Rydberg blockade on a 16-site patch of the kagome lattice, at detuning Δ = 0.5

16 atoms sit on a triangular grid of spacing 1 (dots are empty):
 .   .   1   2   .
   3   .   4   .
 5   6   7   8   9
   .  10   .  11
 .  12  13  14  15
   .   .  16   .
A radius of 1.9 blockades 41 pairs. No such pair may be doubly excited. In units of half the Rabi frequency, H = −Σ σˣᵢ − Δk on the allowed configurations, where k counts excited atoms and Δ = 0.5. Bound the lowest energy E₀.

Bounds, including those on Hψ/ψ, ⟨k⟩ and the cliques' levels, are rounded outwards (lower ones down, upper ones up). Widths come from the printed bounds.

Keeping the blockade only inside the cliques {1,4,7}, {2}, {3,5,6}, {8,10,14}, {9,11,15}, {12,13,16} enlarges the space, which can only lower the energy. Each clique is then a superatom whose drive grows as √size, with lowest level −(0.5 + √(0.25 + 4×3))/2 = −2 and −(0.5 + √(0.25 + 4×1))/2 > −1.281, so E₀ ≥ −5×2 − 1.281 = −11.281.

Off-diagonal elements are ≤ 0, so E₀ ≥ min Hψ/ψ for any ψ > 0 (Barta). The N(k) configurations with k excitations leave at most F(k) atoms free to be excited. Take ψ = 0.71ᵏ. Then Hψ/ψ (last column) is lowest for an excited set that leaves the most free:
k | N | such a set | its free atoms | F | −k/0.71 − 0.5k − 0.71F ≥
0 | 1 | {} | {1…16} | 16 | −11.36
1 | 16 | {2} | {3,5,6,7,9…16} | 12 | −10.43
2 | 79 | {2,9} | {3,5,6,7,10,12,13,14,16} | 9 | −10.21
3 | 146 | {1,5,12} | {8,9,11,14,15} | 5 | −9.28
4 | 95 | {2,5,7,9} | {12,14,16} | 3 | −9.77
5 | 16 | {2,5,7,9,12} | {14} | 1 | −10.26
6 | 1 | {2,5,7,9,12,14} | {} | 0 | −11.46
So this ψ gives E₀ ≥ −11.46. From above, ψ = 0.6ᵏ weights the rows by N×0.36ᵏ ≈ 1, 5.76, 10.2, 6.81, 1.60, 0.0967, 0.00218. The unrounded weights give ⟨k⟩ ≥ 2.099, so E₀ ≤ −(0.5 + 2/0.6)⟨k⟩ ≤ −8.04.

Now let ψ be any function of k. Barta gives E₀ ≥ −9.84 if every ratio r(k) = ψ(k+1)/ψ(k) has F(k)r(k) ≤ 9.84 − 0.5k − k/r(k−1). Rounding each down:
  r(0) = 9.84/16 → 0.615
  r(1) = (9.84 − 0.5 − 1/0.615)/12 → 0.6428
  r(2) = (9.84 − 1 − 2/0.6428)/9 → 0.6365
  r(3) = (9.84 − 1.5 − 3/0.6365)/5 → 0.7253
  r(4) = (9.84 − 2 − 4/0.7253)/3 → 0.775
  r(5) = (9.84 − 2.5 − 5/0.775)/1 → 0.8883
and finally 9.84 − 3 − 6/0.8883 ≈ 0.086 ≥ 0. This is a tridiagonal eigenproblem with squared off-diagonals (k+1)F(k) = 16, 24, 27, 20, 15, 6. Rayleigh's upper bound replaces F(k) by its mean (k+1)N(k+1)/N(k), giving 16, 2²×79/16 ≈ 19.8, 3²×146/79 ≈ 16.6, 4²×95/146 ≈ 10.4, 5²×16/95 ≈ 4.21, 6²×1/16 ≈ 2.25.

Or each excited atom brings its own factor:
atoms | neighbours | factor | true occupation ≈
2, 5 | 2: {1,4,8} | 0.78 | 0.38
1, 3 | 1: {2,3,4,7} | 0.61 | 0.11
9, 12 | 9: {4,8,11,15} | 0.78 | 0.34
15, 16 | 15: {9,11,14,16} | 0.61 | 0.10
4, 6 | 4: {1,2,6,7,8,9} | 0.61 | 0.04
11, 13 | 11: {7,8,9,13,14,15} | 0.61 | 0.06
14 | 14: {8,10,11,13,15,16} | 0.78 | 0.24
8, 10 | 8: {2,4,7,9,10,11,14} | 0.61 | 0.04
7 | 7: {1,3,4,6,8,10,11,13} | 0.78 | 0.21
Of the 354 configurations, none is worse than the first of these three:
  none excited, all free: −10×0.61 − 6×0.78 ≥ −10.780
  {1,6,8,13,15} excited, none free: −2.5 − 5/0.61 ≥ −10.697
  {2,5,7,9,12,14} excited, none free: −3 − 6/0.78 ≥ −10.693
So E₀ ≥ −10.780, against −11.46 with one factor.

Barta's and Rayleigh's bounds, each optimized separately, with parameters counted after symmetry and widths relative to the 5.3714 that driving provably gains below −3:
  ψ(k), from the two tridiagonal eigenvalues (6 parameters): [−9.8391, −8.1013], 32%
  a factor per excited atom (9 parameters): [−10.7311, −8.2773], 46%
  × a function of k (14 parameters): [−9.3858, −8.3063], 20%
  × a factor per free atom (23 parameters): [−8.6631, −8.3599], 5.6%
  × pair factors at distance 2 in the blockade graph (49 parameters, 0.1 s): [−8.4625, −8.3686], 1.7%
  eigenvector (all 354 configurations): [−8.3715, −8.3714]

Eigenvectors also give E₀ ≥ −7.7728 at Δ = 0.25 and −9.0848 at 0.75. By concavity in Δ, the ground state's ⟨k⟩ lies between 4(8.3714 − 7.7728) = 2.3944 and 4(9.0848 − 8.3714) = 2.8536.